Slowest relaxation of a stirred mixture of 3 species

N particles react by
A + B ⇌ 2B, k = 1 forward, 3 back
A + B ⇌ B + C, k = 1 forward, 1 back
at rates k·nn′/N, or k·n(n − 1)/N for like reactants. Bound the master equation's least nonzero decay rate Δ, over all compositions, as N → ∞.

All bounds are rounded outwards (lower ones down, upper ones up). The percentage width comes from the printed bounds.

Write dp/dt = −Hp/N. Detailed balance holds at A:B:C = 3:1:3, so H is similar to a sum of positive terms hᵢⱼ, one for each pair of particles. Two particles: H = [[2,−6,−1], [−1,6,0], [−1,0,1]] on AB,BB,BC; and H = 0 on any other pair. So a pair term has norm at most 7.193.

Upper bounds. The fractions obey a′ = −2ab + 3b² + bc, b′ = ab − 3b², c′ = ab − bc. Near an equilibrium, linear observables are eigenfunctions up to an error of order 1/√N, so each nonzero eigenvalue x of the linearized dynamics is at least Δ. Among the species present, its matrix is minus the Jacobian. For absent species it is instead minus the rate matrix of one such particle in that background, which counts as lost when a reaction leaves two of them. For example, by composition A:B:C,
1:0:0 has [[0,0,0], [0,2,0], [0,0,0]], x²(x − 2) = 0, so Δ ≤ 2.
0:0:1 has [[0,0,0], [0,1,0], [0,0,0]], x²(x − 1) = 0, so Δ ≤ 1.
1:0:1 has [[0,0,0], [0,1,0], [0,0,0]]/2, x²(2x − 1) = 0, so Δ ≤ 1/2.
3:1:3 has [[2,−3,−1], [−1,3,0], [−1,0,1]]/7, x(7x² − 6x + 1) = 0, so Δ ≤ (3 − √2)/7 ≤ 0.2266.

Lower bounds. H² sums products of pair terms that coincide (≥ 0), share one particle (T) or are disjoint (R ≥ 0). If T + tR ≥ κH for n particles and some fixed t, averaging over the n-subsets of N particles gives T + tR(n − 3)/(N − 3) ≥ κH(N − 2)/(n − 2). For large N the left side is at most H², so Δ ≥ κ/(n − 2). For n = 3, κ is the least generalized eigenvalue away from the zero mode. On the class of connected states on which H acts:
AAB,ABB,ABC,BBB,BBC,BCC: H = [[4,−6,−1,0,0,0], [−2,10,0,−18,−2,0], [−2,0,3,0,−6,−2], [0,−2,0,18,0,0], [0,−2,−1,0,8,0], [0,0,−1,0,0,2]], T = [[8,−36,−4,108,18,2], [−12,88,3,−360,−30,0], [−8,18,6,0,−18,−4], [4,−40,0,234,2,0], [6,−30,−3,18,28,0], [2,0,−2,0,0,2]], 6κ⁵ − 128κ⁴ + 666κ³ − 871κ² + 63κ + 1 = 0, κ = −0.01337
That proves nothing.

Lower bounds on Δ as n grows. Knabe's version uses only the n-particle gap ε and the pair term's norm, and the other columns are κ/(n − 2):
n | largest matrix | gap ε of H ≥ | Knabe (ε − 7.193)/(n − 2) | t = 0 | t = 1 | t = 100 | seconds
3 | 6 | 1.895 | none | fails (≈ −0.013) | fails (≈ −0.013) | fails (≈ −0.013) | 0.01
4 | 10 | 1.986 | none | fails (≈ −0.012) | fails (≈ −0.0095) | 0.00419 | 0.01
5 | 15 | 2.08 | none | fails (≈ −0.011) | fails (≈ −0.0058) | 0.0206 | 0.01
7 | 28 | 2.275 | none | fails (≈ −0.0094) | 0.00131 | 0.0512 | 0.02
10 | 55 | 2.588 | none | fails (≈ −0.0072) | 0.0115 | 0.0924 | 0.02
15 | 120 | 3.167 | none | fails (≈ −0.0043) | 0.0277 | 0.147 | 0.08
25 | 325 | 4.551 | none | none | 0.0584 | 0.205 | 0.8

So 0.205 ≤ Δ ≤ 0.2266, a width of 9.5% of the upper bound. A worst state (uncertified) at n = 25, t = 100 has mean composition 41:14:45%, against 43:14:43% for the best equilibrium above.